¹⁰Be in the p3/2–p1/2 shell model with a surface delta force, spin 3

¹⁰Be is modelled as two protons and four neutrons outside an inert ⁴He core, in the finite basis of the orbits 0p3/2 and 0p1/2 at ε = 0 and 3 MeV. They interact only through the surface delta force −4πA δ(Ω₁₂), with all radial integrals set to 1 and A = 3 MeV for pairs of isospin 0 and 2 MeV for isospin 1. Bound E, the lowest of the 8 levels with spin I = 3.

After allowing for any numerical error, bounds are rounded outwards (lower ones down, upper ones up). Gaps come from the printed numbers, and each set of other percentages is rounded to sum to 100%, counting any unlisted rest.

Diagonal elements of the interaction V, in MeV:
p3/2–p3/2, J = 0…3: −4.00, −3.60, −0.80, −3.60
p3/2–p1/2, J = 1, 2: −6.00, −3.60 (T = 0) and 0, −1.60 (T = 1)
p1/2–p1/2, J = 0, 1: −2.00, −3.00
Between J = 0 pairs in p3/2, p1/2, V ≈ [−4.00, −2.83; −2.83, −2.00].

Average over all determinants of protons (p3/2)², neutrons (p3/2)⁴. Pair counts times means of the unrounded V, isospin 0 then 1, are 5·(−3.600) + 10·(−1.333) for p3/2–p3/2. With Σε = 0, this centroid, taken without regard to spin, is −31.33.

H is the sum over 15 pairs of V + (ε₁ + ε₂)/5, whose lowest eigenvalues, with their (J, T), are at least −8.612 (1, 0), −5.650 (0, 1), −3.601 (3, 0) and −3.001 (2, 0). So E ≥ 15·(−8.612) ≥ −129.18. By Yang's bound one pair state holds at most 6·8/(2·12) = 2 pairs, so filling the multiplets gives E ≥ 6·(−8.612) + 6·(−5.650) + 3·(−3.601) ≥ −96.38.

Minimizing ⟨H⟩ over two-body density matrices that obey necessary conditions gives a lower bound. Coupled to good angular momentum, the matrix has 15 entries, with ⟨I²⟩ = 12 (which fixes the spin only on average) and ⟨T²⟩ ≥ 2. D, Q and G require ⟨O†O⟩ ≥ 0 for O = aa, a†a† and a†a, and T1 and T2 require ⟨O†O + OO†⟩ ≥ 0 for a†a†a† and a†a†a, in blocks labelled by the rank and isospin of O. Where a row's optimum clearly violates a block not yet imposed, one is named. The last row gives up isospin averaging, to fix exactly Z = 2 valence protons.
conditions | blocks, largest size | E ≥ | gap | violated eigenvalue | time
D | 6, 3 | −59.34 | 307% | G(1, 0): −1.2 | 10 ms
DQ | 12, 3 | −59.20 | 305% | G(1, 0): −1.1 | 20 ms
DG | 14, 4 | −40.42 | 97% | Q(1, 0): −0.032 | 20 ms
DQG | 20, 4 | −40.33 | 96% | T2(1/2, 1/2): −0.28 | 20 ms
+T1 | 27, 5 | −34.53 | 31% | T2(1/2, 1/2): −0.024 | 30 ms
+T2 | 36, 17 | −34.46 | 31% | – | 60 ms
+sharp Z | 40, 33 | −33.55 | 20% | – | 0.1 s
From above, diagonalization (12 states, 20 ms) gives −31.71. So −33.55 ≤ E ≤ −31.71 MeV, with the lower bound from the +sharp Z row, whose own certificate isn't printed. Gaps to that upper bound are shares of 9.00 MeV, the depth of V's lowest eigenvalue.

In the trial state, the DQG certificate's squares make up its gap of 8.62 MeV (G 60%, Q 20%, D 20%). Of its 8 G blocks, these matter most. Listed, from unrounded values, are the lowest eigenvalue at the DQ optimum, the MeV lost if the block is dropped, its squares' value in the trial state, and the main transitions in its leading square (where that is well determined).
block | eigenvalue | loss | value | transitions
(1, 0) | −1.10 | 6.9 | 2.47 | 68% p1/2→p3/2, 16% p3/2→p1/2, 15% p1/2→p1/2
(1, 1) | −0.45 | 0.13 | 2.05 | 39% p3/2→p3/2, 32% p1/2→p3/2, 26% p3/2→p1/2
(2, 0) | −0.55 | 0.081 | 0.45 | 74% p3/2→p3/2, 15% p1/2→p3/2, 11% p3/2→p1/2
(0, 0) | 1.49 | 0.024 | 0.09 | –

The orbits' occupations (uncertified), and the number of pairs in the fullest J = 0 isotriplet:
optimum | p3/2 | p1/2 | pairs
DQ | 4.00 | 2.00 | 5.69
DQG | 4.10 | 1.90 | 0.78
+T1 | 4.87 | 1.13 | 1.10
+T2 | 4.87 | 1.13 | 1.00
diagonalization | 4.34 | 1.66 | 0.71

The lowest level of each of these spins, with the same H, has these two lower bounds and upper bound:
I | DQG | +T2, proton number fixed exactly | E ≤
0 | −46.24 | −41.01 | −40.65
1 | −45.36 | −39.89 | −33.85
2 | −43.49 | −37.42 | −36.61
3 | −40.33 | −33.55 | −31.71
4 | −35.30 | −27.75 | −27.74
Above the I = 0 level, I = 2 lies at 3.23 to 4.40, I = 1 lies at 0.76 to 7.16 and I = 3 lies at 7.10 to 9.30 MeV, and I = 4 lies above it too. A mixture of the I = 0 and 4 trial states has the same ⟨I²⟩ as I = 3 and an energy of at most −32.90, so no further positivity condition could lift that spin's bound above that energy.